Testing seven moments of two qubits

X, Y, Z are Pauli matrices. Does any state have these means?
  (a) ⟨Z₁⟩ = 0, ⟨Z₂⟩ = 0.2, ⟨X₁X₂⟩ = 1, ⟨X₁Z₂⟩ = 0.3, ⟨Y₁Y₂⟩ = 0.6, ⟨Z₁X₂⟩ = 0, ⟨Z₁Z₂⟩ = −0.7
  (b) ⟨Z₁⟩ = 0, ⟨Z₂⟩ = 0, ⟨X₁X₂⟩ = 0.8, ⟨X₁Z₂⟩ = −0.6, ⟨Y₁Y₂⟩ = −1, ⟨Z₁X₂⟩ = 0.6, ⟨Z₁Z₂⟩ = 0.8
  (c) ⟨Z₁⟩ = 0, ⟨Z₂⟩ = 0.2, ⟨X₁X₂⟩ = 1, ⟨X₁Z₂⟩ = 0.2, ⟨Y₁Y₂⟩ = 0.6, ⟨Z₁X₂⟩ = 0, ⟨Z₁Z₂⟩ = −0.6
  (d) ⟨Z₁⟩ = 0, ⟨Z₂⟩ = 0.8, ⟨X₁X₂⟩ = 0.1, ⟨X₁Z₂⟩ = 1, ⟨Y₁Y₂⟩ = −0.6, ⟨Z₁X₂⟩ = −0.6, ⟨Z₁Z₂⟩ = −0.2

(a) For A = x₁ + x₂·Z₁X₂ + x₃·X₁Z₂ + x₄·iY₂ + x₅·iZ₁Y₂ with real x, every state has ⟨A†A⟩ = xᵀMx ≥ 0. Here Mᵢⱼ is the real part of ⟨Oᵢ†Oⱼ⟩, for the operators O in A:
  M₁₁ = 1; M₁₂ = ⟨Z₁X₂⟩; M₁₃ = ⟨X₁Z₂⟩; M₁₄ = 0; M₁₅ = 0
  M₂₂ = 1; M₂₃ = ⟨Y₁Y₂⟩; M₂₄ = −⟨Z₁Z₂⟩; M₂₅ = −⟨Z₂⟩
  M₃₃ = 1; M₃₄ = ⟨X₁X₂⟩; M₃₅ = 0
  M₄₄ = 1; M₄₅ = ⟨Z₁⟩
  M₅₅ = 1
With the given numbers, M = [[1, 0, 0.3, 0, 0], [0, 1, 0.6, 0.7, −0.2], [0.3, 0.6, 1, 1, 0], [0, 0.7, 1, 1, 0], [0, −0.2, 0, 0, 1]]. No principal 2 × 2 minor is negative. Completing squares,
  10xᵀMx = (2/5)(−x₂ + 5x₅)² + (1/10)(10x₁ + 3x₃)² + (1/10)(7x₂ + 10x₃ + 10x₄)² + (1/470)(47x₂ − 10x₃)² − (523/470)x₃².

The squared forms are independent, so a negative coefficient makes xᵀMx negative for some x, and no state has these means. For example, A = 1 − 2X₁Z₂ + 2iY₂ demands 9 − 4⟨X₁Z₂⟩ − 8⟨X₁X₂⟩ ≥ 0, but 9 − 4·0.3 − 8 = −0.2.

(b) With the given numbers, M = [[1, 0.6, −0.6, 0, 0], [0.6, 1, −1, −0.8, 0], [−0.6, −1, 1, 0.8, 0], [0, −0.8, 0.8, 1, 0], [0, 0, 0, 0, 1]]. Completing squares,
  5xᵀMx = 5x₅² + (1/5)(5x₁ + 3x₂ − 3x₃)² + (1/5)(4x₂ − 4x₃ − 5x₄)².

No square has a negative coefficient, which proves nothing by itself. But the means are those of 3|↑↑⟩ + |↑↓⟩ − |↓↑⟩ + 3|↓↓⟩ (with Z = 1 on ↑), of squared norm 20.

(c) With the given numbers, M = [[1, 0, 0.2, 0, 0], [0, 1, 0.6, 0.6, −0.2], [0.2, 0.6, 1, 1, 0], [0, 0.6, 1, 1, 0], [0, −0.2, 0, 0, 1]]. Completing squares,
  5xᵀMx = (1/5)(5x₁ + x₃)² + (1/5)(−x₂ + 5x₅)² + (1/5)(3x₂ + 5x₃ + 5x₄)² + 3x₂² − (1/5)x₃².

No state has these means: A = 1 − 3X₁Z₂ + 3iY₂ demands 19 − 6⟨X₁Z₂⟩ − 18⟨X₁X₂⟩ ≥ 0, but 19 − 6·0.2 − 18 = −0.2.

(d) With the given numbers, M = [[1, −0.6, 1, 0, 0], [−0.6, 1, −0.6, 0.2, −0.8], [1, −0.6, 1, 0.1, 0], [0, 0.2, 0.1, 1, 0], [0, −0.8, 0, 0, 1]]. Completing squares,
  10xᵀMx = (2/5)(−4x₂ + 5x₅)² + (2/5)(5x₁ − 3x₂ + 5x₃)² + (1/10)(2x₂ + x₃ + 10x₄)² − (1/10)(2x₂ + x₃)².

No state has these means: A = 3Z₁X₂ + 2X₁Z₂ − iY₂ + 2iZ₁Y₂ demands 18 + 12⟨Y₁Y₂⟩ + 6⟨Z₁Z₂⟩ − 12⟨Z₂⟩ − 4⟨X₁X₂⟩ − 4⟨Z₁⟩ ≥ 0, but 18 + 12·(−0.6) + 6·(−0.2) − 12·0.8 − 4·0.1 = −0.4.